Ground state of 6 logarithmic charges on the half-line x > 0 beside 1 fixed charge

6 classical unit charges move on the half-line x > 0, with the pair energy −ln|x − x′|. Each also has the energy U(x) = (1/2)x − (1/2) ln|x|, from a uniform field and a charge 1/2 fixed at 0. Find the lowest energy E₀, and how close small clusters come to it from below.

Bounds are rounded outwards (lower ones down, upper ones up). Gaps come from the printed bounds.

With the order fixed, every term is convex, so the energy lies above its tangent plane and a stationary point is that sector's minimum. Following Stieltjes, let y = Π(x − x_i). The force on x_i from the other mobile charges is y″/(2y′), and must equal U′ = 1/2 − (1/2)/x. So xy″ + (−x + 1)y′ vanishes at all 6 zeros of y, and is a multiple of y. The leading power fixes the factor as −6.

The operator acts as x ↦ −x + 1, x² ↦ −2x² + 4x, x³ ↦ −3x³ + 9x², x⁴ ↦ −4x⁴ + 16x³, x⁵ ↦ −5x⁵ + 25x⁴, x⁶ ↦ −6x⁶ + 36x⁵. Matching powers from the top, each coefficient is the one before times −36, −25/2, −16/3, −9/4, −4/5, −1/6, so y is proportional to the Laguerre polynomial x⁶ − 36x⁵ + 450x⁴ − 2400x³ + 5400x² − 4320x + 720, with zeros at 0.223, 1.189, 2.993, 5.775, 9.837, 15.983.

The energy needs only symmetric functions. The discriminant Π(x_i − x_j)² is 2²⁸·3¹⁶·5⁹, while |y(0)| = 2⁴·3²·5 and Σx = 36. So
E₀ = 18 − 16 ln 2 − 9 ln 3 − 5 ln 5,
which lies between −11.025056 and −11.025055.

Cluster bounds, for comparison. Averaging over all subsets of m charges, E is 30/(m(m − 1)) times the mean energy of a subset in the weaker field tU, with t = (m − 1)/5. The same equation gives a subset's minimum. The last column is the gap per pair, relative to the unit coupling.
m | t | polynomial | best positions | minimum | factor | lower bound | gap
2 | 1/5 | x² − 12x + 6 | 0.523, 11.477 | −1.37292 | 15 | −20.594 | 64%
3 | 2/5 | x³ − 18x² + 63x − 21 | 0.372, 4.205, 13.423 | −3.14255 | 5 | −15.713 | 31%
4 | 3/5 | 3x⁴ − 72x³ + 468x² − 832x + 208 | 0.298, 2.367, 6.75, 14.586 | −5.36220 | 5/2 | −13.406 | 16%
5 | 4/5 | 16x⁵ − 480x⁴ + 4560x³ − 15960x² + 17955x − 3591 | 0.253, 1.596, 4.241, 8.523, 15.387 | −7.99737 | 3/2 | −11.997 | 6.5%